XY star of five spins with a mode that reaches one spin

With Pauli matrices X, Y, Z, and no cut-off on the quanta, whose energy is the unit,
H = h + a†a + gV(a + a†), g = 0.8,
h = 0.25(Z₁ + Z₂ + Z₃ + Z₄ + Z₅) − 0.5(X₁X₂ + Y₁Y₂ + X₁X₃ + Y₁Y₃ + X₁X₄ + Y₁Y₄ + X₁X₅ + Y₁Y₅),
V = Z₂.
Enclose the lowest energy E.

Bounds, which may include a small safety margin, are rounded outwards (lower ones down, upper ones up). Gaps come from the printed numbers.

h has the lowest level −2.750. With |A|² = A†A, dropping |a + gV|² leaves h − 0.64V² ≥ −3.390, where
V² = 1.
The bound ignores the commutators
C = [h, V] = i(X₁Y₂ − Y₁X₂),
D = [V, C] = 2(X₁X₂ + Y₁Y₂),
C†C = 2 − 2Z₁Z₂.

Eigenstates have ⟨[H, Va]⟩ = ⟨(C − V)a − gV²⟩ = 0. Adding cg times this and its adjoint turns the square into |a + g(1 − c)V − gcC|², and leaves h − g²[(1 + c²)V² − c(1 − c)D + c²C†C]. Its lowest level, a lower bound on E for any c, is at least −3.338 at c = 0.05, −3.307 at 0.1, −3.296 at 0.15, −3.303 at 0.2 and −3.328 at 0.25 (near the best of eleven values tried, 20 ms in all). For c = 0.15 the operator is
h − 0.6544V² + 0.0816D − 0.0144C†C = −0.6832 + 0.25(Z₁ + Z₂ + Z₃ + Z₄ + Z₅) − 0.3368(X₁X₂ + Y₁Y₂) + 0.0288Z₁Z₂ − 0.5(X₁X₃ + Y₁Y₃ + X₁X₄ + Y₁Y₄ + X₁X₅ + Y₁Y₅).

The adiabatic bound works with the coordinate q = (a + a†)/2 instead. The zero-point energy of an oscillator of frequency κ gives a†a ≥ (1 − κ²)q² − (1 − κ)/2, and what is left can be minimized at each q. The lowest level of h + 1.6qV is concave in q, so it lies above its chords, and its slope is at most 1.6 in size. At q = −1, −0.8, …, 1 it is at least −3.704, −3.41, −3.13, −2.883, −2.714, −2.751, −3.007, −3.287, −3.58, −3.88, −4.185. With κ = 0.35 the worst piece is −2.66 − 1.525q + 0.8775q² − 0.325, at q ≈ 0.869, so E ≥ −3.648. A finer and wider grid gives −3.647 at κ = 0.35, and a coherent state at q = 0.75 gives E ≤ −3.241.

Ritz gives −3.104 with 1 quantum, −3.218 with 2, −3.2588 with 4 and −3.2602404 with 8. From below, E ≥ x if every 32×32 pivot Fₙ = h + n − x − (n + 1)g²VFₙ₊₁⁻¹V is positive, where a completed square shows Fₙ ≥ n/2 for large n. With that and Ritz at 16 quanta, E is in [−3.2602407, −3.2602406] (70 ms). Relative to the shift from h's level (≈ 0.510) the gaps are 25% (square), 7.0% (commutator) and 76% (adiabatic).

uncertified means | h | D | C†C
lowest level at c = 0 | −2.75 | 2.00 | 2.50
at c = 0.15 | −2.73 | 1.49 | 2.30
Ritz state, with ⟨a†a⟩ ≈ 0.54 | −2.68 | 1.12 | 2.24

As g varies, with the lower bounds on the left:
g | square | commutator (c) | adiabatic (κ) | E | coherent state
0.2 | −2.790 | −2.783 (0.2) | −2.916 (0.85) | [−2.779, −2.778] | −2.773
0.4 | −2.910 | −2.883 (0.2) | −3.112 (0.65) | [−2.867, −2.866] | −2.850
0.6 | −3.110 | −3.053 (0.15) | −3.352 (0.5) | [−3.024, −3.023] | −3.002
0.8 | −3.390 | −3.296 (0.15) | −3.647 (0.35) | [−3.261, −3.260] | −3.241
1.2 | −4.190 | −4.034 (0.1) | −4.447 (0.15) | [−3.999, −3.998] | −3.989
1.6 | −5.310 | −5.122 (0.1) | −5.560 (0.1) | [−5.088, −5.087] | −5.083